Three charged spinless bosons on a sphere around a monopole

Three charged spinless bosons move on a continuous sphere of radius R = 5 bohr, pierced evenly by four flux quanta (all Landau levels, no Zeeman term). In units of R and ħ²/mR², and with kinetic momenta π, H = Σ½πᵢ² + ΣV over three pairs, with V = 5/r along the chord r. E is the lowest level with L = 2.

Bounds are rounded outwards (lower ones down, upper ones up). Gaps come from the printed numbers.

Shells l = 2, 3, 4, 5, … have energies 1, 4, 8, 13, … This symmetry first occurs in the configuration (2)³, and has 1, 2, 3, 2, 4, 1, 3, … multiplets at kinetic energies 3, 6, 9, 10, 13, 15, 16, … So r ≤ 2 gives E ≥ 3 + 3 × 2.5 = 10.5.

In Legendre polynomials 1/r = ΣPₖ and r = 4/3 − (4/5)P₁ − (4/21)P₂ − (4/45)P₃ − (4/77)P₄ − … By exchange symmetry and angular momentum J, that state and the first of some other symmetries have these numbers of pairs.
pair | J | ⟨1/r⟩ = ⟨P₀⟩ + ⟨P₁⟩ + … | ⟨r⟩ | L = 2 | L = 3 | L = 0 | L = 4
(2)², symmetric | 0 | 1 − 2/3 + 2/7 − 1/14 + 1/126 = 5/9 | 20/11 | 7/5 | 0 | 0 | 0
(2)², symmetric | 2 | 1 − 1/3 − 3/49 + 2/49 + 1/441 = 286/441 | 2600/1617 | 4/7 | 15/7 | 3 | 11/7
(2)², symmetric | 4 | 1 + 4/9 + 4/49 + 1/196 + 1/15876 ≈ 1.5312 | 0.96177 | 36/35 | 6/7 | 0 | 10/7
For L = 2, first order is 3 + 5 × (0.7778 + 0.3706 + 1.5749), so E ≤ 16.617. Bazley's V ≥ Π(ΠV⁻¹Π)⁻¹Π, with Π projecting on this configuration, puts 1/⟨r⟩ for ⟨1/r⟩, giving 3 + 5 × (0.7700 + 0.3554 + 1.0695) ≈ 13.975, but the untouched levels start at 6, so only that much is proved.

Projecting V + c on all products under a kinetic cut leaves the others above cut − 3c. For example 1/(V + 11) ≈ 0.0654 − 0.0141P₁ − 0.00919P₂ − 0.00649P₃ − … Against Rayleigh–Ritz there, relative to the Coulomb shift 10.9:
cut | multiplets | c | lower | upper | gap | time
9 | 3 | 0 | 9.000 | 14.202 | 48% | 10 ms
13 | 8 | 0 | 13.000 | 13.980 | 9.0% | 20 ms
21 | 24 | 2.3 | 13.925 | 13.946 | 0.19% | 60 ms
31 | 51 | 5.6 | 13.929 | 13.942 | 0.12% | 0.17 s
47 | 110 | 11 | 13.9316 | 13.9390 | 0.068% | 1.8 s
At the last cut c = 0 would give 13.9294. Altogether 13.9316 ≤ E ≤ 13.9390. In the trial state's main configurations, the projected (and trial) state has weight 0.727 (0.721) in (2)³, 0.242 (0.247) in (2)²(3), 0.027 (0.027) in (2)(3)², 0.002 (0.002) in (2)(3)(4) and 0.002 (0.002) in (2)²(4), and its pairs average P₁ ≈ −0.330 (−0.330), P₂ ≈ −0.007 (−0.008) and P₃ ≈ 3×10⁻⁵ (0.0004).

The same method encloses those other symmetries' lowest levels.
symmetry | first in | first order | lowest level | against E
L = 3 | (2)³ | 3 + 5 × (1.3897 + 1.3125) ≈ 16.511 | [13.9795, 13.9863] | 0.0405 to 0.0547 above
L = 0 | (2)³ | 3 + 5 × (1.9456) ≈ 12.728 | [12.61415, 12.61469] | 1.31691 to 1.32485 below
L = 4 | (2)³ | 3 + 5 × (1.0191 + 2.1874) ≈ 19.033 | [15.253, 15.272] | 1.3140 to 1.3404 above